Spectral gap of a quantum graph with twelve vertices and 14 wires

The wires are AB, AF, AI, BC, BD, CH, DE, EJ, FH, GK, HL of length 1; CG, DF, EG of length 3. The Hamiltonian is −d²/dx², with ψ continuous and outgoing slopes that add up to zero at each vertex, so λ₁ = 0. Bound the gap λ₂. How far does it rise when two vertices are merged?

Bounds are rounded outwards (lower ones down, upper ones up). Percentages and ratios come from the printed bounds.

Cutting AI, EJ, GK or HL disconnects the graph, so rearrangement compares it only with an interval of the same length 20 (Nicaise): λ₂ ≥ π²/400 ≥ 0.0246.

From above, take ψ linear on each wire, with A = −6, B = −3, C = −2, D = −1, E = 4, F = −6, G = 10, H = −5, I = −6, J = 4, K = 11, L = −6.

wire | ℓ | ∫ψ′² | ∫ψ | ∫ψ²
AB | 1 | 9 | −9/2 | 21
AF | 1 | 0 | −6 | 36
AI | 1 | 0 | −6 | 36
BC | 1 | 1 | −5/2 | 19/3
BD | 1 | 4 | −2 | 13/3
CG | 3 | 48 | 12 | 84
CH | 1 | 9 | −7/2 | 13
DE | 1 | 25 | 3/2 | 13/3
DF | 3 | 25/3 | −21/2 | 43
EG | 3 | 12 | 21 | 156
EJ | 1 | 0 | 4 | 16
FH | 1 | 1 | −11/2 | 91/3
GK | 1 | 1 | 21/2 | 331/3
HL | 1 | 1 | −11/2 | 91/3
all | 20 | 358/3 | 3 | 591

With its mean removed, λ₂ ≤ (358/3)/(591 − 3²/20) = 7160/35433 ≤ 0.2021.

On all such functions, ∫ψ′² − 0.18∫ψ² has the diagonal (2.82, 2.82, 2.033, 2.033, 2.033, 2.033, 1.247, 2.82, 0.94, 0.94, 0.94, 0.94) and the off-diagonals −1.03 for ℓ = 1 and −0.4233 for ℓ = 3. Of its pivots 2.82, 2.44, 1.60, 1.48, 1.32, 1.18, 0.878, 0.118, −8.17, 0.614, 0.222, 0.240, one is negative, so these functions' gap exceeds 0.18. The rest of a general ψ vanishes at the vertices, adds its energy without a cross term, and costs at least π²/9. By Cauchy–Schwarz, 1/λ₂ ≤ 1/0.18 + 9/π², so λ₂ ≥ 0.1546. Dividing the wires into equal elements, the same two arguments give:

length | nodes | lower | upper | width/upper | time
1 | 18 | 0.1855 | 0.1891 | 1.9% | 2 ms
1/2 | 38 | 0.18599 | 0.18688 | 0.48% | 4 ms
1/4 | 78 | 0.18611 | 0.18634 | 0.12% | 7 ms
1/8 | 158 | 0.186141 | 0.186197 | 0.030% | 20 ms

On a wire of length ℓ, a solution of energy k² is fixed by its end values, which allows an exact count. The number of levels below k² is Σ⌊kℓ/π⌋ plus the number of negative Gaussian pivots of the vertex matrix with diagonal Σ cot kℓ and off-diagonals −1/sin kℓ.

Here every kℓ is below π, so only the pivots count.

k | pivots, A to L | count
0.43145 | 6.52, 5.64, 3.61, 3.33, 2.91, 2.48, 1.68, −1.25, 6.80, 1.25, 0.352, 0.00012 | 1
0.43146 | 6.52, 5.64, 3.61, 3.33, 2.91, 2.48, 1.68, −1.25, 6.79, 1.25, 0.352, −0.00030 | 2

The count alone gives 0.1861491 ≤ λ₂ ≤ 0.1861578, and its lower bound is 7.6 times the first one.

Merging is one constraint, so the new gap lies between λ₂ and λ₃. The same count gives λ₃ ≤ 0.3516, and is repeated for eight of the 66 pairs, starting where the trial ψ differs most.

merged | trial ψ at its vertices | new λ₂ ≥ | new λ₂ ≤ | change of midpoint
A with K | −6, 11 | 0.32300 | 0.32301 | +74%
G with H | 10, −5 | 0.35145 | 0.35146 | +89%
E with F | 4, −6 | 0.23774 | 0.23775 | +28%
B with J | −3, 4 | 0.21048 | 0.21049 | +13%
D with F | −1, −6 | 0.20672 | 0.20673 | +11%
A with B | −6, −3 | 0.19665 | 0.19666 | +5.6%
C with D | −2, −1 | 0.18667 | 0.18668 | +0.28%
F with I | −6, −6 | 0.18631 | 0.18632 | +0.09%

Among these, the largest rise is 89%, for G with H.